Four spinless fermions on a ring with a barrier

Four spinless fermions (ħ = m = 1) move in the continuum on a ring of circumference 8, with −4 ≤ x ≤ 4, in the potential v(x) = 0.2χ[−0.25, 0.25], where χ is 1 on its interval and 0 elsewhere. They have the Rydberg-dressed repulsion w(r) = 1/[1 + r⁶] along the chord r = (8/π)|sin(πΔx/8)|. E is the lowest level without flux. What does a flux Φ of half a quantum do?

Bounds, including those on w and one-particle levels, are rounded outwards (lower ones down, upper ones up). Gaps come from the printed numbers.

The lowest one-particle levels are:
Φ | orbital | free wavenumber | energy to first order in v | certified at least
0 | 1 | 0 | 0 + 0.013 | 0.011
0 | 2, 3 | ±(1/4)π | 0.308 + 0.013 ± 0.012 | 0.308, 0.332
0 | 4, 5 | ±(1/2)π | 1.234 + 0.012 ± 0.011 | 1.234, 1.257
0 | 6, 7 | ±(3/4)π | 2.776 + 0.013 ± 0.010 | 2.778, 2.798
½ | 1, 2 | ±(1/8)π | 0.077 + 0.013 ± 0.012 | 0.077, 0.100
½ | 3, 4 | ±(3/8)π | 0.694 + 0.012 ± 0.012 | 0.694, 0.718
½ | 5, 6 | ±(5/8)π | 1.928 + 0.012 ± 0.011 | 1.929, 1.950
Dropping w gives E ≥ 0.011 + 0.308 + 0.332 + 1.234 = 1.885, and w ≥ w(8/π) ≥ 0.003 for each of six pairs raises that to 1.903.

A preliminary trial state gives E ≤ 2.49. Bazley's inequality w ≥ P[P(w + c)⁻¹P]⁻¹P − c holds for any projection P and shift c > 0. If P keeps the orbital products with energy under the cutoff 2.49 + 6c, all others stay at or above 2.49, and a finite matrix gives the bound. Projected singly, the pairs in the orbitals (1,2,3,4), even or odd under exchange, would trade means for harmonic means:
pair | number | ⟨w⟩ | 1/⟨1/(w + 0.05)⟩ − 0.05
(1,2) odd | 1 | 0.276 − 0.232 ≈ 0.044 | 0.014
(1,3) odd | 1 | 0.270 − 0.223 ≈ 0.047 | 0.015
(1,4) odd | 1 | 0.274 − 0.137 ≈ 0.137 | 0.039
(2,3) odd | 1 | 0.207 − 0.070 ≈ 0.137 | 0.039
(2,4) odd | 1 | 0.274 − 0.139 ≈ 0.135 | 0.029
(3,4) odd | 1 | 0.274 − 0.141 ≈ 0.133 | 0.028
First order is about 1.885 + 0.044 + 0.047 + 0.137 + 0.137 + 0.135 + 0.133 ≈ 2.518. The cutoff 2.79 keeps two states and gives 2.075. The best trial state's main configurations in the first eight orbitals have these uncertified weights.
orbitals | energy | in that matrix's lowest state | in the best trial state
(1,2,3,4) | 0.011 + 0.308 + 0.332 + 1.234 = 1.885 | 1.0000 | 0.9905
(1,3,4,6) | 0.011 + 0.332 + 1.234 + 2.778 = 4.355 | left out | 0.0017
(1,2,5,6) | 0.011 + 0.308 + 1.257 + 2.778 = 4.354 | left out | 0.0016
(1,2,4,7) | 0.011 + 0.308 + 1.234 + 2.798 = 4.351 | left out | 0.0016
(1,3,5,7) | 0.011 + 0.332 + 1.257 + 2.798 = 4.398 | left out | 0.0016
(1,4,6,7) | 0.011 + 1.234 + 2.778 + 2.798 = 6.821 | left out | 0.0009
all others | – | under 0.0005 | 0.0021

Rayleigh–Ritz gives upper bounds, and gaps are relative to w's effect, 0.601.
c | cutoff | states | lower | upper | gap | time
0.05 | 2.79 | 2 | 2.07 | 2.53 | 77% | 40 ms
0.3 | 4.29 | 7 | 2.31 | 2.53 | 37% | 40 ms
0.7 | 6.69 | 38 | 2.425 | 2.502 | 13% | 50 ms
1.5 | 11.49 | 142 | 2.4823 | 2.4868 | 0.75% | 80 ms
3 | 20.49 | 572 | 2.48532 | 2.48627 | 0.16% | 0.25 s
5 | 32.49 | 1569 | 2.48592 | 2.48619 | 0.045% | 2.0 s
At the fixed cutoff 20.49, c = 0.15 gives 2.48176, c = 1.5 gives 2.48467, c = 3 gives 2.48532 and c = 3.3 gives only the omitted states' 20.49 − 6 × 3.3 = 0.69. Altogether 2.48592 ≤ E ≤ 2.48619.

The same method encloses the other state.
state | bound without w | main orbitals and weight | lower | upper | minus E
lowest level at Φ = ½ | 1.589 | (1,2,3,4), 99% | 2.19130 | 2.19158 | [−0.29489, −0.29434]
The flux lowers the ground state by between 0.29434 and 0.29489.

Other repulsions give:
w | ground state at Φ = 0 | at Φ = ½ | shift
0.1/[1 + r⁶] | [1.95068, 1.95071] | [1.65388, 1.65390] | [−0.29683, −0.29678]
0.25/[1 + r⁶] | [2.04369, 2.04377] | [1.74727, 1.74735] | [−0.29650, −0.29634]
0.5/[1 + r⁶] | [2.19506, 2.19533] | [1.89927, 1.89954] | [−0.29606, −0.29552]
1.5/[1 + r⁶] | [2.7606, 2.7627] | [2.4671, 2.4691] | [−0.2956, −0.2915]